A Bose mixture of 3 + 8 particles with masses 1 and 2

In the 3D continuum (ħ = 1), 3 bosons A of mass 1 and 8 bosons B of mass 2 attract through −g/r, with g = 2 for AA, 1 for BB and 1 for AB. Bound the lowest energy E at zero total momentum.

Final and intermediate bounds are rounded outwards (lower ones down, upper ones up). Gaps come from the printed bounds.

1. Sharing the kinetic energy. Give like pairs k = (pᵢ − pⱼ)/2, and unlike ones, with i in A, k = xpᵢ − ypⱼ, where x + y = 1. Each k is conjugate to its pair's separation, so if the kinetic energy is Σ ak², H is a sum of hydrogen atoms, each at least −g²/(4a). Let S and S′ be each species' sum of p², and ±Q its total momentum. Then Σ k² is (3S − Q²)/4 over AA, (8S′ − Q²)/4 over BB, and 8x²S + 3y²S′ + 2xyQ² over AB. Matching the kinetic energy fixes the three a. The best x below comes from a scan.
x = 1/2: (30/121)(3S − Q²)/4 + (8/121)(8S′ − Q²)/4 + (19/121)(2S + 3S′/4 + Q²/2) = S/2 + S′/4,
so E ≥ −(3·2²/(30/121) + 28·1²/(8/121) + 24·1²/(19/121))/4 ≥ −156.2.
x = 2/3: (2/19)(3S − Q²)/4 + (2/19)(8S′ − Q²)/4 + (9/76)(32S/9 + S′/3 + 4Q²/9) = S/2 + S′/4,
so E ≥ −(3·2²/(2/19) + 28·1²/(2/19) + 24·1²/(9/76))/4 = −437/3 ≥ −145.7.
x = 0.6: 0.16(3S − Q²)/4 + (7/75)(8S′ − Q²)/4 + (19/144)(2.88S + 0.48S′ + 0.48Q²) = S/2 + S′/4,
so E ≥ −(3·2²/0.16 + 28·1²/(7/75) + 24·1²/(19/144))/4 = −10581/76 ≥ −139.3.

2. Local energy. For ψ > 0, E is at least the least Hψ/ψ (Barta). Take a product of e^(−cr) over pairs, with c = μg and μ the reduced mass. Every 1/r cancels, each pair leaves −c²/(2μ), and each angle leaves −w cos θ, with w the product of the corner's two c over its mass. Maximize each triangle's three angles together. With unit vectors eᵢ along the opposite sides, taken round the triangle, Σ wᵢ cos θᵢ = w₁w₂w₃(Σ 1/wᵢ² − |Σ eᵢ/wᵢ|²)/2. Drop the square, unless one 1/w outweighs the other two: then the maximum is on a line, the two larger w less the smallest. Here c = 1 for AA, 1 for BB and 2/3 for AB, and the pairs leave −3 − 28·(1/2) − 24·(1/3) = −25.
One triangle AAA: w = 1, 1, 1 give at most 3·1/2 = 1.5
24 triangles AAB: w = 2/3, 2/3, 2/9 give at most 2/3 + 2/3 − 2/9 ≤ 1.112
84 triangles ABB: w = 4/9, 1/3, 1/3 give at most ((4/9)·(1/3)/(1/3) + (4/9)·(1/3)/(1/3) + (1/3)·(1/3)/(4/9))/2 ≤ 0.5695
56 triangles BBB: w = 1/2, 1/2, 1/2 give at most 3·(1/2)/2 = 0.75
So E ≥ −25 − 1.5 − 24·1.112 − 84·0.5695 − 56·0.75 ≥ −143.1.

3. Product states. Any state bounds E from above, by −V²/(4T) after the best dilation, where V is its attraction and T its kinetic energy less the centre of mass's. N particles of mass m add N(1/m − 1/19)⟨p²⟩/2 to T. Clouds from e^(−ar) and e^(−br) have ⟨1/r₁₂⟩ = ab(a² + 3ab + b²)/(a + b)³, which is 5a/8 at a = b. For e^(−ar²/2) and e^(−br²/2) it's 2√(ab/(π(a + b))). T is 27/19 of an A's ⟨p²⟩ plus 34/19 of a B's.
With A in e^(−3r) and B in e^(−4r), T = (27/19)·9 + (34/19)·16 = 787/19 and V = 6·5·3/8 + 28·5·4/8 + 24·3·4·(3² + 3·3·4 + 4²)/7³ ≥ 132.46. So E ≤ −132.46²/(4·(787/19)) ≤ −105.8.
With A in e^(−3r²/2) and B in e^(−5r²/2), T = 1.5·((27/19)·3 + (34/19)·5) = 753/38 and V = (2/√π)(6·√(3/2) + 28·√(5/2) + 24·√(15/8)) ≥ 95.329. So E ≤ −95.329²/(4·(753/38)) ≤ −114.6.

Result: −139.3 ≤ E ≤ −114.6. Relative to the trial state's total binding, 114.6, the gaps are 36.3% (shared kinetic energy at x = 1/2), 27.1% (shared kinetic energy at x = 2/3), 21.6% (shared kinetic energy at x = 0.6) and 24.9% (local energy). Alone, each species' energy is at least −N²(N − 1)mg²/16 (Hall–Post), or −9/2 − 56 in all, so mixing gains at least 54.1.

Second case. 3 bosons A of mass 1 and 8 bosons B of mass 2 attract through −g/r, with g = 1 for AA, 1 for BB and 4 for AB.

1. Sharing the kinetic energy.
x = 1/2: (30/121)(3S − Q²)/4 + (8/121)(8S′ − Q²)/4 + (19/121)(2S + 3S′/4 + Q²/2) = S/2 + S′/4,
so E ≥ −(3·1²/(30/121) + 28·1²/(8/121) + 24·4²/(19/121))/4 ≥ −720.3.
x = 2/3: (2/19)(3S − Q²)/4 + (2/19)(8S′ − Q²)/4 + (9/76)(32S/9 + S′/3 + 4Q²/9) = S/2 + S′/4,
so E ≥ −(3·1²/(2/19) + 28·1²/(2/19) + 24·4²/(9/76))/4 = −21223/24 ≥ −884.3.
x = 0.46: (20014/70225)(3S − Q²)/4 + (3584/70225)(8S′ − Q²)/4 + (475/2809)(1.6928S + 0.8748S′ + 0.4968Q²) = S/2 + S′/4,
so E ≥ −(3·1²/(20014/70225) + 28·1²/(3584/70225) + 24·4²/(475/2809))/4 ≥ −707.6.

2. Local energy. Here c = 1/2 for AA, 1 for BB and 8/3 for AB, and the pairs leave −3·(1/4) − 28·(1/2) − 24·(16/3) = −571/4.
One triangle AAA: w = 1/4, 1/4, 1/4 give at most 3·(1/4)/2 = 0.375
24 triangles AAB: w = 4/3, 4/3, 32/9 give at most ((32/9)·(4/3)/(4/3) + (32/9)·(4/3)/(4/3) + (4/3)·(4/3)/(32/9))/2 ≤ 3.806
84 triangles ABB: w = 64/9, 4/3, 4/3 give at most ((64/9)·(4/3)/(4/3) + (64/9)·(4/3)/(4/3) + (4/3)·(4/3)/(64/9))/2 ≤ 7.237
56 triangles BBB: w = 1/2, 1/2, 1/2 give at most 3·(1/2)/2 = 0.75
So E ≥ −571/4 − 0.375 − 24·3.806 − 84·7.237 − 56·0.75 ≥ −884.4.

3. Product states. T is 27/19 of an A's ⟨p²⟩ plus 34/19 of a B's.
With A in e^(−r) and B in e^(−r), T = 27/19 + 34/19 = 61/19 and V = 3·5·1/8 + 28·5·1/8 + 96·5·1/8 = 79.375. So E ≤ −79.375²/(4·(61/19)) ≤ −490.6.
With A in e^(−7r²/2) and B in e^(−4r²), T = 1.5·((27/19)·7 + (34/19)·8) = 1383/38 and V = (2/√π)(3·√(7/2) + 28·√4 + 96·√(56/15)) ≥ 278.82. So E ≤ −278.82²/(4·(1383/38)) ≤ −534.0.

Result: −707.6 ≤ E ≤ −534.0. Relative to the trial state's total binding, 534.0, the gaps are 34.9% (shared kinetic energy at x = 1/2), 65.6% (shared kinetic energy at x = 2/3), 32.5% (shared kinetic energy at x = 0.46) and 65.6% (local energy). Alone, each species' energy is at least −N²(N − 1)mg²/16 (Hall–Post), or −9/8 − 56 in all, so mixing gains at least 476.8.

Third case. 3 bosons A of mass 1 and 8 bosons B of mass 2 attract through −g/r, with g = 4 for AA, 1 for BB and 2 for AB.

1. Sharing the kinetic energy.
x = 1/2: (30/121)(3S − Q²)/4 + (8/121)(8S′ − Q²)/4 + (19/121)(2S + 3S′/4 + Q²/2) = S/2 + S′/4,
so E ≥ −(3·4²/(30/121) + 28·1²/(8/121) + 24·2²/(19/121))/4 ≥ −307.2.
x = 2/3: (2/19)(3S − Q²)/4 + (2/19)(8S′ − Q²)/4 + (9/76)(32S/9 + S′/3 + 4Q²/9) = S/2 + S′/4,
so E ≥ −(3·4²/(2/19) + 28·1²/(2/19) + 24·2²/(9/76))/4 = −2299/6 ≥ −383.2.

2. Local energy. Here c = 2 for AA, 1 for BB and 4/3 for AB, and the pairs leave −3·4 − 28·(1/2) − 24·(4/3) = −58.
One triangle AAA: w = 4, 4, 4 give at most 3·4/2 = 6
24 triangles AAB: w = 8/3, 8/3, 8/9 give at most 8/3 + 8/3 − 8/9 ≤ 4.445
84 triangles ABB: w = 16/9, 2/3, 2/3 give at most ((16/9)·(2/3)/(2/3) + (16/9)·(2/3)/(2/3) + (2/3)·(2/3)/(16/9))/2 ≤ 1.903
56 triangles BBB: w = 1/2, 1/2, 1/2 give at most 3·(1/2)/2 = 0.75
So E ≥ −58 − 6 − 24·4.445 − 84·1.903 − 56·0.75 ≥ −372.6.

3. Product states. T is 27/19 of an A's ⟨p²⟩ plus 34/19 of a B's.
With A in e^(−r) and B in e^(−r), T = 27/19 + 34/19 = 61/19 and V = 12·5·1/8 + 28·5·1/8 + 48·5·1/8 = 55. So E ≤ −55²/(4·(61/19)) = −57475/244 ≤ −235.5.
With A in e^(−7r²/2) and B in e^(−4r²), T = 1.5·((27/19)·7 + (34/19)·8) = 1383/38 and V = (2/√π)(12·√(7/2) + 28·√4 + 48·√(56/15)) ≥ 193.17. So E ≤ −193.17²/(4·(1383/38)) ≤ −256.3.

Result: −307.2 ≤ E ≤ −256.3. Relative to the trial state's total binding, 256.3, the gaps are 19.9% (shared kinetic energy at x = 1/2), 49.5% (shared kinetic energy at x = 2/3) and 45.4% (local energy). Alone, each species' energy is at least −N²(N − 1)mg²/16 (Hall–Post), or −18 − 56 in all, so mixing gains at least 182.3.